Consistent marginals for the spin-½ XXZ two-leg ladder

Each cell n ∈ ℤ has spins aₙ and bₙ of length ½ (ħ = 1), and

H = Σₙ [aˣₙaˣₙ₊₁ + aʸₙaʸₙ₊₁ + bˣₙbˣₙ₊₁ + bʸₙbʸₙ₊₁ + 0.5 (aᶻₙaᶻₙ₊₁ + bᶻₙbᶻₙ₊₁ + aᶻₙbᶻₙ) + aˣₙbˣₙ + aʸₙbʸₙ].

Bound the ground-state energy per cell, e, by requiring a cluster's density matrix to look translation invariant.

Gaps and percentages come from the printed, rounded numbers, unless stated otherwise.

On the consecutive sites a₁, b₁, a₂, b₂, a₃ (written a₁…a₃), sharing each term equally among its copies gives

K = (1/2) (aˣ₁aˣ₂ + aʸ₁aʸ₂ + aˣ₂aˣ₃ + aʸ₂aʸ₃ + bᶻ₁bᶻ₂ + aˣ₁bˣ₁ + aʸ₁bʸ₁ + aˣ₂bˣ₂ + aʸ₂bʸ₂) + bˣ₁bˣ₂ + bʸ₁bʸ₂ + (1/4) (aᶻ₁aᶻ₂ + aᶻ₂aᶻ₃ + aᶻ₁bᶻ₁ + aᶻ₂bᶻ₂),

whose translates add up to H. The sectors of K begin at −1.17473 for total Sᶻ = ±½ (10 states), −0.650 for ±3/2 (5) and 0.375 for ±5/2 (1). So e ≥ −1.1748 (bounds are verified and rounded outwards). Averaged over translations, the true state has the same reduced density matrix (marginal) on a₁b₁a₂ and a₂b₂a₃, and minimizing ⟨K⟩ under that condition raises the bound to −1.1540. To see what matters, each row below requires one more operator to have the same mean on all its copies in the cluster. Each was picked for its gain and simplicity, from up to 13 tried at that step.

operator | copies' means in the previous optimal density matrix | e ≥ | part of the full gain so far | lost if only this row is dropped (from unrounded values)
aˣₙbˣₙ + aʸₙbʸₙ | −0.240, −0.213 | −1.1714 | 16% | 18%
bˣₙaˣₙ₊₁ + bʸₙaʸₙ₊₁ | 0.173, 0.134 | −1.1660 | 42% | 76%
bᶻₙaᶻₙ₊₁ | 0.037, 0.005 | −1.1542 | 99% | 57%

The multipliers of these conditions add terms that cancel between translates. Rounded, they give the certificate

K′ = 0.5 (aˣ₁aˣ₂ + aʸ₁aʸ₂) + 0.5 (aˣ₂aˣ₃ + aʸ₂aʸ₃) + bˣ₁bˣ₂ + bʸ₁bʸ₂ + 0.25 aᶻ₁aᶻ₂ + 0.25 aᶻ₂aᶻ₃ + 0.5 bᶻ₁bᶻ₂ + 0.25 (aˣ₁bˣ₁ + aʸ₁bʸ₁) + 0.75 (aˣ₂bˣ₂ + aʸ₂bʸ₂) + 0.25 aᶻ₁bᶻ₁ + 0.25 aᶻ₂bᶻ₂ + 0.75 (bˣ₁aˣ₂ + bʸ₁aʸ₂) − 0.75 (bˣ₂aˣ₃ + bʸ₂aʸ₃) + 0.75 bᶻ₁aᶻ₂ − 0.75 bᶻ₂aᶻ₃.

The sectors of K′ begin at −1.15433 for total Sᶻ = ±½, −0.784 for ±3/2 and 0.375 for ±5/2. So e ≥ −1.1544. The last row's −1.1542 uses the multipliers before rounding, and the full −1.1540 uses all the conditions, in separate certificates.

On b₁…a₄, equal shares give −1.0819, and equal marginals on b₁…a₃ and b₂…a₄ give −1.0499.

operator | copies' means in the previous optimal density matrix | e ≥ | part of the full gain so far | lost if only this row is dropped (from unrounded values)
bˣₙaˣₙ₊₁ + bʸₙaʸₙ₊₁ | 0.264, 0.186, 0.264 | −1.0615 | 64% | 71%
bᶻₙaˣₙ₊₁bᶻₙ₊₁aˣₙ₊₂ + bᶻₙaʸₙ₊₁bᶻₙ₊₁aʸₙ₊₂ | 0.025, 0.017 | −1.0592 | 71% | 6%
bˣₙbˣₙ₊₁ + bʸₙbʸₙ₊₁ | −0.285, −0.324 | −1.0561 | 81% | 22%
bᶻₙbᶻₙ₊₁ | −0.093, −0.078 | −1.0516 | 95% | 7%
bᶻₙaᶻₙ₊₁bˣₙ₊₁aˣₙ₊₂ + bᶻₙaᶻₙ₊₁bʸₙ₊₁aʸₙ₊₂ | −0.001, −0.004 | −1.0502 | 99% | 4%

Rounded, the multipliers of these conditions give

K″ = 0.5 (aˣ₂aˣ₃ + aʸ₂aʸ₃) + 0.5 (aˣ₃aˣ₄ + aʸ₃aʸ₄) + 0.95 (bˣ₁bˣ₂ + bʸ₁bʸ₂) + 0.05 (bˣ₂bˣ₃ + bʸ₂bʸ₃) + 0.25 aᶻ₂aᶻ₃ + 0.25 aᶻ₃aᶻ₄ − 0.1 bᶻ₁bᶻ₂ + 0.6 bᶻ₂bᶻ₃ + 0.5 (aˣ₂bˣ₂ + aʸ₂bʸ₂) + 0.5 (aˣ₃bˣ₃ + aʸ₃bʸ₃) + 0.25 aᶻ₂bᶻ₂ + 0.25 aᶻ₃bᶻ₃ + 0.5 (bˣ₁aˣ₂ + bʸ₁aʸ₂) − 0.75 (bˣ₂aˣ₃ + bʸ₂aʸ₃) + 0.25 (bˣ₃aˣ₄ + bʸ₃aʸ₄) + 0.7 (bᶻ₁aˣ₂bᶻ₂aˣ₃ + bᶻ₁aʸ₂bᶻ₂aʸ₃) − 0.7 (bᶻ₂aˣ₃bᶻ₃aˣ₄ + bᶻ₂aʸ₃bᶻ₃aʸ₄) + 0.8 (bᶻ₁aᶻ₂bˣ₂aˣ₃ + bᶻ₁aᶻ₂bʸ₂aʸ₃) − 0.8 (bᶻ₂aᶻ₃bˣ₃aˣ₄ + bᶻ₂aᶻ₃bʸ₃aʸ₄).

The sectors of K″ begin at −1.050 for total Sᶻ = 0, −1.0521 for ±1, −0.625 for ±2 and 0.375 for ±3. So e ≥ −1.0521. The last row's −1.0502 uses the multipliers before rounding, and the full −1.0499 uses all the conditions, in separate certificates.

Matrix-product states of bond dimension χ give e ≤ −0.894 (χ = 2), −0.974 (χ = 4), −0.988 (χ = 8) and −0.990 (χ = 16 to 32). The best product state found has −0.750, so the correlation energy is about 0.240. The table's three lower bounds impose no condition, equal means for the terms of H, and equal marginals. The gap from the third to −0.990 is given relative to the correlation energy.

best cluster tried of each length | states | no condition | terms of H | marginals | gap | time
a₁…b₂ | 16 | −1.357 | −1.357 | −1.357 | 153% | 0.3 s
a₁…a₃ | 32 | −1.1748 | −1.171 | −1.1540 | 68% | 0.04 s
b₁…a₄ | 64 | −1.0819 | −1.079 | −1.0499 | 25% | 0.04 s
a₁…a₄ | 128 | −1.073 | −1.040 | −1.033 | 18% | 0.08 s
a₁…b₄ | 256 | −1.090 | −1.033 | −1.033 | 18% | 0.2 s
a₁…a₅ | 512 | −1.051 | −1.019 | −1.013 | 9.6% | 3 s

Hence −1.013 ≤ e ≤ −0.990. The lower bound comes from the marginals on a₁…a₅, by a separate certificate that is not printed. On a₁…a₅, operators outside H close 21% of the gap left at −1.019.

uncertified mean | optimum on 5 spins | on 9 | trial state
aˣₙaˣₙ₊₁ + aʸₙaʸₙ₊₁ | −0.337 | −0.283 | −0.264
bˣₙbˣₙ₊₁ + bʸₙbʸₙ₊₁ | −0.442 | −0.283 | −0.264
aᶻₙaᶻₙ₊₁ | −0.129 | −0.089 | −0.085
bᶻₙbᶻₙ₊₁ | −0.202 | −0.089 | −0.085
aˣₙbˣₙ + aʸₙbʸₙ | −0.186 | −0.308 | −0.320
aᶻₙbᶻₙ | −0.048 | −0.102 | −0.113
bˣₙaˣₙ₊₁ + bʸₙaʸₙ₊₁ | 0.163 | 0.205 | 0.193
bᶻₙaᶻₙ₊₁ | 0.024 | 0.022 | 0.025

The optimum has entropy 1.00 bits on a₁…a₃ but 1.96 on a₁b₁a₂, a drop that no translation-invariant state can have. On a₁…a₅ the drop is 0.74 bits.

With coefficient g on O = aᶻₙaᶻₙ₊₁ + bᶻₙbᶻₙ₊₁ + aᶻₙbᶻₙ, equal marginals within a₁…b₄ and freshly optimized trial states with χ ≤ 16 give:

g | e ≥ | e ≤ | product state | gap | ⟨O⟩ at the optimum | in the trial state
0.25 | −0.966 | −0.925 | −0.750 | 23% | −0.250 | −0.237
0.5 | −1.033 | −0.990 | −0.750 | 18% | −0.292 | −0.282
0.75 | −1.113 | −1.066 | −0.750 | 15% | −0.343 | −0.331
1 | −1.206 | −1.156 | −0.750 | 12% | −0.402 | −0.385
1.5 | −1.438 | −1.384 | −1.125 | 21% | −0.525 | −0.554